The one-dimensional exponential model of [H–H–He–H–H]²⁺

Four electrons on a continuous line repel by w(r) = exp(−r/2), in atomic units. Fixed nuclei of charges 1, 1, 2, 1 and 1 at x = −4, −2, 0, 2 and 4 attract each with v(x) = −exp(−|x + 4|/2) − exp(−|x + 2|/2) − 2 exp(−|x|/2) − exp(−|x − 2|/2) − exp(−|x − 4|/2). E is the lowest singlet, and E′ the lowest triplet. Nuclear repulsion is not included.

Bounds, including those on v, orbital energies and Onsager's cost, are rounded outwards (lower ones down, upper ones up). Gaps and the percentage recovered come from the printed numbers.

Cutting the line at ±11 with Neumann conditions can only lower E, and v ≥ −0.052 outside. With one, two, three or four electrons out there, their repulsion dropped and the rest bounded as below, the energy is at least −5.487 − 0.052 = −5.539, −4.235 − 2 × 0.052 = −4.339, −2.405 − 3 × 0.052 = −2.561 or −4 × 0.052 = −0.208. So a lower bound for |x| < 11 holds on the whole line, up to −5.539.

At the nuclei, v(0) = −exp(−2) − exp(−1) − 2 − exp(−1) − exp(−2) = −3.006, v(2) = −exp(−3) − exp(−2) − 2 exp(−1) − 1 − exp(−1) = −2.289 and v(4) = −exp(−4) − exp(−3) − 2 exp(−2) − exp(−1) − 1 = −1.707. Inside the cuts, orbitals 1 to 5 have energies of at least −2.405, −1.899, −1.599, −1.256, −0.989. Dropping w gives E ≥ −2 × 2.405 − 2 × 1.899 = −8.608.

Onsager: w is positive definite, so the four electrons with countercharges 0.4, 0.8, 1.1, 0.8 and 0.4 at −4, −2, 0, 2 and 4 have energy ≥ 0, self-terms included. In place of their repulsion, v becomes −0.6 exp(−|x + 4|/2) − 0.2 exp(−|x + 2|/2) − 0.9 exp(−|x|/2) − 0.2 exp(−|x − 2|/2) − 0.6 exp(−|x − 4|/2), at a cost of ½(4 + 0.4² + 0.8² + 1.1² + 0.8² + 0.4²)w(0) + 2.4w(2) + 1.52w(4) + 0.64w(6) + 0.16w(8) ≤ 4.529. The new levels inside the cuts give E ≥ −2 × 0.873 − 2 × 0.631 − 4.529 = −7.537, recovering 49% of w's effect (about 2.18).

A preliminary trial state gives E ≤ −6.42. Bazley's inequality w ≥ P[P(w + c)⁻¹P]⁻¹P − c holds for any projection P and shift c > 0. If P keeps the orbital products with energy under the cutoff −6.42 + 6c, all others stay at or above −6.42, and a finite matrix gives the bound. Projected singly, the pairs in the orbitals (1,1,2,2), even or odd under exchange, would trade means for harmonic means:
pair | number | ⟨w⟩ | 1/⟨1/(w + 0.02)⟩ − 0.02
(1,1) even | 1 | 0.626 | 0.526
(1,2) odd | 3 | 0.439 − 0.102 ≈ 0.337 | 0.261
(1,2) even | 1 | 0.439 + 0.102 ≈ 0.541 | 0.417
(2,2) even | 1 | 0.423 | 0.227
First order is about −8.608 + 0.626 + 3 × 0.337 + 0.541 + 0.423 ≈ −6.007. The cutoff −6.3 keeps 49 singlets and gives −6.453. The best trial state's main configurations in the first eight orbitals have these uncertified weights.
orbitals | energy | in that matrix's lowest state | in the best trial state
(1,1,2,2) | −2 × 2.405 − 2 × 1.899 = −8.608 | 0.4559 | 0.4500
(1,1,2,4) | −2 × 2.405 − 1.899 − 1.256 = −7.965 | 0.2955 | 0.2940
(1,1,3,3) | −2 × 2.405 − 2 × 1.599 = −8.008 | 0.1093 | 0.1045
(1,2,2,3) | −2.405 − 2 × 1.899 − 1.599 = −7.802 | 0.0560 | 0.0631
(1,1,3,5) | −2 × 2.405 − 1.599 − 0.989 = −7.398 | 0.0291 | 0.0281
(1,1,4,4) | −2 × 2.405 − 2 × 1.256 = −7.322 | 0.0269 | 0.0263
(1,2,3,4) | −2.405 − 1.899 − 1.599 − 1.256 = −7.159 | 0.0077 | 0.0095
all others | – | 0.0196 | 0.0245

Rayleigh–Ritz with walls at ±11 gives upper bounds, and gaps are relative to w's effect, 2.18.
c | cutoff | Neumann states | lower | upper | gap | time
0.02 | −6.3 | 49 | −6.453 | −6.426 | 1.2% | 50 ms
0.15 | −5.52 | 134 | −6.439 | −6.427 | 0.55% | 70 ms
0.3 | −4.62 | 336 | −6.4340 | −6.4284 | 0.26% | 0.13 s
0.5 | −3.42 | 919 | −6.4318 | −6.4290 | 0.13% | 0.43 s
With fewer states, Neumann cuts at ±5 give −6.545 inside but only −6.559 outside, and walls there give −6.325. Neumann cuts at ±7 give −6.436 inside and −5.868 outside, and walls there give −6.426. Altogether −6.4318 ≤ E ≤ −6.4290.

The same method encloses the other state.
state | bound without w (inside the cuts) | main orbitals and weight | lower | upper | minus E
lowest triplet | −8.308 | (1,1,2,3), 58% | −6.3724 | −6.3696 | [0.0566, 0.0622]

Moving the five nuclei gives:
spacings | nuclear repulsion | that plus E | E′ − E (≥ 0 by Lieb–Mattis)
1, 1, 1, 1 | 6w(1) + 5w(2) + 2w(3) + w(4) = 6.0602 | [−2.7917, −2.7865] | [0.3403, 0.3502]
1.5, 1.5, 1.5, 1.5 | 6w(1.5) + 5w(3) + 2w(4.5) + w(6) = 4.2104 | [−3.2822, −3.2786] | [0.1567, 0.1675]
2, 2, 2, 2 | 6w(2) + 5w(4) + 2w(6) + w(8) = 3.00184 | [−3.4300, −3.4271] | [0.0566, 0.0622]
2.5, 2.5, 2.5, 2.5 | 6w(2.5) + 5w(5) + 2w(7.5) + w(10) = 2.1832 | [−3.4635, −3.4585] | [0.0108, 0.0209]
3.5, 3.5, 3.5, 3.5 | 6w(3.5) + 5w(7) + 2w(10.5) + w(14) = 1.2050 | [−3.4148, −3.4057] | [0, 0.0097]
So along this path the total has a local minimum between (2, 2, 2, 2) and (3.5, 3.5, 3.5, 3.5).